A quantum dot of 15 unit cubes in three layers

Layer 1:
· · · ·
A B · ·
C D · ·
· · · ·

Layer 2:
E · · ·
F G H ·
I J K L
M · N ·

Layer 3:
· · · ·
· · · ·
· · · ·
· · O ·

Layers are stacked along z, with x to the right and y up the page. Bound the lowest eigenvalue λ of the continuum −∇² in the union of A to O, with ψ = 0 on its surface. Which shared faces matter most to the lower bound?

Bounds are rounded outwards (lower ones down, upper ones up). Gaps and losses come from the printed bounds.

Enlarging the dot lowers λ, so the enclosing 4×4×3 box gives λ ≥ π²(1/16 + 1/16 + 1/9) ≥ 2.330. The ball of the same volume 15, with a radius just under 1.5300, lies lower too (Faber–Krahn), so λ ≥ π²/1.5300² ≥ 4.216. Along a wall-to-wall chord of length ℓ, the kinetic energy is at least π²/ℓ² per unit probability. Summed over the axis-parallel chords through a point, 1/ℓ² is 1/16 + 1/16 + 1/4 = 3/8 in I; 1/16 + 1/9 + 1/4 = 61/144 in F; 1/16 + 1/4 + 1/4 = 9/16 in J; 1/9 + 1/4 + 1/4 = 11/18 in G; 1/4 + 1/4 + 1/4 = 3/4 in A, B, C and D; 1/16 + 1/9 + 1 = 169/144 in K; and no less in E, H, L, M, N and O. So λ ≥ 3π²/8 ≥ 3.701.

A plane section, which costs at least its own lowest level (certified separately), can replace two of the chords. Each cube then pays for its section and for the chord normal to it.

normal | sections and their lower bounds | a cheapest cube | λ ≥
x | ACEFIM 4.48; BDGJ 4.93; HKNO 9.35; L 19.73 | I: 4.48 + π²/16 | 5.09
y | CDIJKL, ABFGH 4.69; NO 12.33; E, M 19.73 | F: 4.69 + π²/16 | 5.30
z | EFGHIJKLMN 3.22; ABCD 4.93; O 19.73 | F: 3.22 + π²/4 | 5.68

The inscribed 2×2×2 box ABCDFGIJ gives λ ≤ 3π²/4 ≤ 7.403. A better trial state mixes the normalized ground states of three boxes, each extended by zero: u₁ on ABCDFGIJ (2×2×2, level 7.403), u₂ on FGHIJK (3×2×1, level 13.44) and u₃ on EFIM (1×4×1, level 20.36). Where they overlap, (∫uᵢuⱼ, ∫∇uᵢ·∇uⱼ) is (0.486, 2.94) for u₁u₂; (0.305, 1.70) for u₁u₃; (0.303, 3.53) for u₂u₃. These are rounded to the safe side, and ψ = 20u₁ + 2u₂ + u₃ has ∫ψ² ≥ 457.292 and ∫|∇ψ|² ≤ 3352.64, so λ ≤ 7.332.

Hersch's method gives each shared face its own number p, and adds p∫ψ² over that face to the energy on one side and −p∫ψ² on the other, which changes nothing in total. Each cube then separates into intervals with these Robin coefficients at their ends (∞ at walls), and λ is at least the lowest cube's level. The table gives each interval's two coefficients and its ground state, with rounded constants and coordinates measured within the cube, and adds up the exact levels, each rounded down.

cube | x ends: ground state | y | z | level ≥
A | (∞, −0.1): sin(1.50x) | (0, ∞): cos(πy/2) | (∞, −0.2): sin(1.43z) | 2.26 + 2.46 + 2.05 = 6.77
B | (0.1, ∞): sin(1.63(1−x)) | (−0.1, ∞): sin(1.50(1−y)) | (∞, −0.3): sin(1.35z) | 2.66 + 2.26 + 1.82 = 6.74
C | (∞, −0.1): sin(1.50x) | (∞, 0): sin(πy/2) | (∞, −0.2): sin(1.43z) | 2.26 + 2.46 + 2.05 = 6.77
D | (0.1, ∞): sin(1.63(1−x)) | (∞, 0.1): sin(1.63y) | (∞, −0.4): sin(1.26z) | 2.66 + 2.66 + 1.59 = 6.91
E | (∞, ∞): sin(πx) | (−3.6, ∞): sinh(3.59(1−y)) | (∞, ∞): sin(πz) | 9.86 − 12.93 + 9.86 = 6.79
F | (∞, 0): sin(πx/2) | (0, 3.6): cos(1.24y) | (0.2, ∞): sin(1.69(1−z)) | 2.46 + 1.53 + 2.85 = 6.84
G | (0, 2.4): cos(1.13x) | (0, ∞): cos(πy/2) | (0.3, ∞): sin(1.74(1−z)) | 1.27 + 2.46 + 3.03 = 6.76
H | (−2.4, ∞): sinh(2.36(1−x)) | (0, ∞): cos(πy/2) | (∞, ∞): sin(πz) | −5.56 + 2.46 + 9.86 = 6.76
I | (∞, 0): sin(πx/2) | (3.6, 0): cos(1.24(1−y)) | (0.2, ∞): sin(1.69(1−z)) | 2.46 + 1.53 + 2.85 = 6.84
J | (0, 2.1): cos(1.09x) | (∞, 0): sin(πy/2) | (0.4, ∞): sin(1.79(1−z)) | 1.19 + 2.46 + 3.20 = 6.85
K | (−2.1, 3.6): sinh(2.08(1−x) + 0.66) | (3, 0): cos(1.19(1−y)) | (∞, ∞): sin(πz) | −4.34 + 1.42 + 9.86 = 6.94
L | (−3.6, ∞): sinh(3.59(1−x)) | (∞, ∞): sin(πy) | (∞, ∞): sin(πz) | −12.93 + 9.86 + 9.86 = 6.79
M | (∞, ∞): sin(πx) | (∞, −3.6): sinh(3.59y) | (∞, ∞): sin(πz) | 9.86 − 12.93 + 9.86 = 6.79
N | (∞, ∞): sin(πx) | (∞, −3): sinh(2.98y) | (∞, 3.6): sin(2.53z) | 9.86 − 8.91 + 6.39 = 7.34
O | (∞, ∞): sin(πx) | (∞, ∞): sin(πy) | (−3.6, ∞): sinh(3.59(1−z)) | 9.86 + 9.86 − 12.93 = 6.79

Hence λ ≥ 6.74, set by B, which beats the planes' 5.68. Subdividing tightens this. Each row below uses the optimal p on its grid for the lower bound, and Rayleigh–Ritz with piecewise triquadratic functions for the upper one. Graded parts grow as 1:3:5 from both ends.

parts per side | numbers p | functions | lower | upper | gap/upper | time
1 | 20 | 43 | 6.82 | 7.17 | 4.9% | 10 ms
2 equal | 260 | 607 | 6.91 | 7.08 | 2.4% | 50 ms
4 equal | 2480 | 6175 | 6.979 | 7.058 | 1.1% | 0.6 s
4 graded | 2480 | 6175 | 7.000 | 7.053 | 0.75% | 0.6 s
6 graded | 8820 | 22463 | 7.022 | 7.050 | 0.40% | 3.9 s

The undivided cubes give 6.828 with optimal p. Here one face at a time is held at p = 0, a plain Neumann cut, and the others are re-optimized.

face | size of its best p | λ ≥ | loss
E–F | 3.60 | 6.612 | 0.216
I–M | 3.60 | 6.613 | 0.215
G–H | 2.39 | 6.625 | 0.203
J–K | 2.14 | 6.637 | 0.191
D–J | 0.38 | 6.788 | 0.040
B–G | 0.37 | 6.791 | 0.037
K–N | 3.09 | 6.810 | 0.018
A–F | 0.16 | 6.823 | 0.005
C–I | 0.15 | 6.823 | 0.005
K–L | 3.60 | 6.825 | 0.003
C–D or A–B | 0.12 | 6.825 | 0.003
N–O | 3.60 | 6.827 | 0.001
I–J or F–G | 0.03 | 6.828 | <0.001
G–J | 0.02 | 6.828 | <0.001

No other face costs more than the last row.